The transverse-field Ising model on a sawtooth chain of 6 triangles, at Γ = 4

With Pauli matrices on 13 sites, H = C − Γ Σ Xᵢ and C = Σ J ZᵢZⱼ over 18 bonds:
J = 2 on 1–2, 5–6, 7–8, 8–9
J = 1 on 2–3, 3–5, 5–7, 6–7, 7–9, 10–11, 11–12, 11–13
J = −1 on 1–3, 3–4, 4–5, 9–10, 9–11, 12–13
Bound the lowest energy E₀.

Bounds are rounded outwards (lower ones down, upper ones up), and the values g(b) are rounded down before they are summed. Errors come from the printed bounds.

C is least, −14, in 36 configurations, such as {1,3,6,7,9,11} down, which frustrates 3–4, 6–7, 7–9, 9–10. So −14 − 13×4 = −66 ≤ E₀ ≤ −52, the energy with every X = 1. Give each site half of its bonds' energy, of size at most ½Σ|J|. Xᵢ anticommutes with that, so E₀ ≥ −4×√(4² + 1²) − 3×√(4² + 1.5²) − 3×√(4² + 2²) − 3×√(4² + 2.5²) ≥ −56.876.

No off-diagonal element is positive, so E₀ ≥ min Hψ/ψ over configurations, for any ψ > 0 (Barta). Take ψ = r^(C/2) with r = 0.893. If flipping site i raises C by 2bᵢ, then Hψ/ψ = Σ g(bᵢ) with g(b) = −b/2 − 4×0.893ᵇ, which is at least −4.772 at b = 5, −4.544 at 4, −4.349 at 3, −4.19 at 2, −4.072 at 1, −4 at 0, −3.98 at −1, −4.016 at −2, −4.118 at −3, −4.291 at −4, −4.544 at −5. The worst configuration at each value of C:
C | configurations | down spins of the worst | Hψ/ψ
−14 | 36 | {1,3,6,7,9,11} | g(5) + 2g(4) + 2g(3) + 3g(2) + 3g(1) + 2g(0) ≥ −55.344
−12 | 90 | {1,3,4,7,9,11} | 3g(4) + 3g(3) + 2g(2) + g(1) + 2g(0) + 2g(−1) ≥ −55.091
−10 | 204 | {2,5,6,8,9,11} | g(5) + 2g(4) + 2g(3) + 2g(2) + 3g(0) + 3g(−1) ≥ −54.878
−8 | 510 | {2,5,6,7,9,11} | 3g(4) + 2g(3) + 2g(2) + g(1) + 2g(0) + g(−1) + 2g(−3) ≥ −54.998
−6 | 628 | {1,3,6,7,8,9,11} | g(5) + g(4) + 2g(3) + 3g(2) + g(1) + 2g(0) + 2g(−3) + g(−4) ≥ −55.183
−4 | 958 | {1,3,5,6,7,9,11} | 2g(4) + 2g(3) + 2g(2) + g(1) + 2g(0) + g(−1) + g(−2) + g(−3) + g(−5) ≥ −54.896
−2 | 1328 | {2,4,5,10,11} | g(5) + 2g(3) + 3g(2) + g(1) + 2g(0) + g(−2) + g(−3) + g(−4) + g(−5) ≥ −55.081
0 | 986 | {2,5…9,11} | 2g(4) + 2g(3) + 2g(2) + 2g(0) + 3g(−3) + g(−4) + g(−5) ≥ −55.355
2 | 1064 | {1,3,6,7,8,9} | g(5) + 2g(3) + g(2) + g(1) + 3g(0) + g(−2) + g(−3) + 2g(−4) + g(−5) ≥ −54.992
4 | 966 | {1,3,5…9,11} | g(4) + 2g(3) + 2g(2) + 2g(0) + g(−2) + 2g(−3) + g(−4) + 2g(−5) ≥ −55.253
6 | 492 | {5…9,11} | g(4) + 3g(2) + 2g(0) + g(−1) + 4g(−3) + g(−4) + g(−5) ≥ −54.401
8 | 482 | {2,5…9} | g(4) + 2g(3) + 3g(0) + g(−2) + 2g(−3) + 2g(−4) + 2g(−5) ≥ −55.164
10 | 244 | {3,5…9,11} | g(4) + 2g(2) + g(0) + g(−1) + 2g(−2) + 3g(−3) + g(−4) + 2g(−5) ≥ −54.669
12 | 98 | {1,3,5…9} | 2g(3) + 3g(0) + 2g(−2) + g(−3) + 2g(−4) + 3g(−5) ≥ −55.062
14 | 88 | {4,10,11} | 2g(2) + g(0) + g(−1) + 3g(−2) + 2g(−3) + g(−4) + 3g(−5) ≥ −54.567
16 | 6 | {2,3,5…9} | 2g(1) + 2g(0) + 2g(−2) + g(−3) + 3g(−4) + 3g(−5) ≥ −54.799
18 | 12 | {3,5…9} | 2g(0) + g(−1) + 3g(−2) + 2g(−3) + 2g(−4) + 3g(−5) ≥ −54.478
So Barta's bound is E₀ ≥ −55.355.

The eigenvector certifies −53.77812 ≤ E₀ ≤ −53.77811. It has mean X ≈ 0.97, and weight ≈ 0.022 on the 36 minima of C. Optimized Barta and Rayleigh bounds, with sizes counted after symmetry, and errors from that upper end relative to the 1.77811 that it gains below −52:
  log ψ ∝ C (1 parameter): −55.346 (88%) and −53.763 (0.85%)
  a weight per bond (17 parameters, 0.3 s): −54.321 (31%) and −53.7726 (0.31%)
  + ZᵢZⱼ at distance 2 (35 parameters, 0.6 s): −53.863 (4.8%) and −53.77800 (<0.01%)
  + all ZᵢZⱼ (67 parameters, 1 s): −53.840 (3.5%) and −53.77807 (<0.01%)
  + any function of each bᵢ (80 parameters, 2 s): −53.792 (0.78%) and −53.77810 (<0.01%)
Minimizing ⟨H⟩ subject only to ⟨O†O⟩ ≥ 0 needs no enumeration. It gives −53.812 (1.9%; 213 moments) with O spanned by 1 and single Paulis and −53.812 (1.9%; 487 moments) with bond ZZ too.

The two simple lower bounds at other fields, each retuned, with wC shared out among the sites and the rest bounded by C's minimum:
Γ | w | anticommutation ≥ | r | Barta ≥ | E₀ ≤
0.25 | 0.1 | −16.58 | 0.541 | −15.26 | −14.67
1 | 0.45 | −24.26 | 0.7223 | −21.23 | −19.13
3 | 1 | −45.25 | 0.865 | −43.22 | −41.33
10 | 1 | −132.06 | 0.9529 | −131.49 | −130.73